Intensity-dependent Rabi model: lowest level of a sector

A doublet (σz = ±1, σ₊ = σ₋† = |↑⟩⟨↓|) couples to an untruncated oscillator a. In units of a's quantum,
H = a†a + 0.25σz + 0.4(a√(a†a) + √(a†a)a†)(σ₊ + σ₋).
Enclose the lowest energy E among the states that H connects to |0,↓⟩ (no quanta).

Bounds, which may include a small safety margin, are rounded outwards (lower ones down, upper ones up). Gaps, misses and percentage errors come from the printed numbers.

a√(a†a)σ₊ annihilates |0,↓⟩, and √(a†a)a†σ₊ and √(a†a)a†σ₋ alternately generate |0,↓⟩, |1,↑⟩, |2,↓⟩, |3,↑⟩, |4,↓⟩, …. In this chain d(n) = ⟨n|H|n⟩ and β(n) = ⟨n−1|H|n⟩², counting sites from 0.
|2j,↓⟩: d(2j) = 2j − 0.25, β(2j) = 0.16(2j)².
|2j+1,↑⟩: d(2j+1) = (2j+1) + 0.25 = 2j + 1.25, β(2j+1) = 0.16(2j+1)².
Thus d = −0.25, 1.25, 1.75, 3.25, 3.75, 5.25, 5.75, 7.25, … and β = 0, 0.16, 0.64, 1.44, 2.56, 4, 5.76, 7.84, ….

For any weight q > 0, a link can lower the energy by at most qψ(n)² + (β/q)ψ(n−1)², by a completed square. So H ≥ diag R, with R(n) = d(n) − q(n) − β(n+1)/q(n+1) and q(0) = 0. The weights q(2j) = 0.8(2j) and q(2j+1) = 0.8(2j+1) give
R(2j) = 2j − 0.25 − 0.8(2j) − 0.2(2j+1) = −0.45,
R(2j+1) = 2j + 1.25 − 0.8(2j+1) − 0.2(2j+2) = 0.05.
So R = −0.45, 0.05, −0.45, 0.05, −0.45, … and E ≥ R(0) = −0.45.

Now keep sites 0 to 5 exact. For the tail, q(2j) = 0.64(2j) and q(2j+1) = 0.64(2j+1) give
R(2j) = 2j − 0.25 − 0.64(2j) − 0.25(2j+1) = 0.22j − 0.5,
R(2j+1) = 2j + 1.25 − 0.64(2j+1) − 0.25(2j+2) = 0.22j + 0.11.
Beyond site 5, R(n) ≥ R(6) = 0.16 ≥ x = −0.3798, so there the pivots of H − x, eliminated inwards by p(n) = d(n) − x − β(n+1)/p(n+1), are at least q(n). From q(6) = 3.84, rounding down:
p(5): 5.6298 − 5.76/3.84 → 4.1298
p(4): 4.1298 − 4/4.1298 → 3.1612
p(3): 3.6298 − 2.56/3.1612 → 2.8199
p(2): 2.1298 − 1.44/2.8199 → 1.6191
p(1): 1.6298 − 0.64/1.6191 → 1.2345
p(0): 0.1298 − 0.16/1.2345 → 0.0001
All are positive, so E ≥ −0.3798. The state ψ = (100, −32, 16, −7, 3, −1) has Σψ² = 11339 and Σdψ² = −2500 + 1280 + 448 + 159.25 + 33.75 + 5.25 = −573.75, and the links subtract 2(3200√0.16 + 512√0.64 + 112√1.44 + 21√2.56 + 3√4) ≥ 3727.2, so ⟨H⟩ ≤ (−573.75 − 3727.2)/11339 ≤ −0.3793.

The coupling lowers the level by S = d(0) − E ≈ 0.130. Each row is a separate certificate, whose pivots keep more digits than the worked ones.
last site kept | lower (pivots) | upper (chain cut there) | gap/S | time
1 | −0.391 | −0.349 | 0.32 | 3 ms
2 | −0.387 | −0.371 | 0.12 | 4 ms
4 | −0.3800 | −0.3789 | 0.0085 | 4 ms
6 | −0.379585 | −0.379511 | 5.7e-4 | 3 ms
9 | −0.3795593 | −0.3795581 | 9.2e-6 | 4 ms
11 | −0.379558989 | −0.379558908 | 6.2e-7 | 6 ms

The bound −0.45 misses by 54% of S, of which 69% is ⟨R⟩ − R(0) and 31% the dropped squares. Uncertified, ⟨a†a⟩ ≈ 0.155 and ⟨σz⟩ ≈ −0.807.

Second-order perturbation theory about site 0 gives −0.25 − 0.16/1.5 ≈ −0.3567, which is too high by 18% of S. Fourth order adds (0.16/1.5²)(0.16/1.5 − 0.64/2) ≈ −0.0152, and the sum, −0.3719, is too high by 5.9% of S. Without the odd links (rotating-wave approximation) the lowest level is the unpaired |0,↓⟩, at −0.25, which is too high by 100% of S.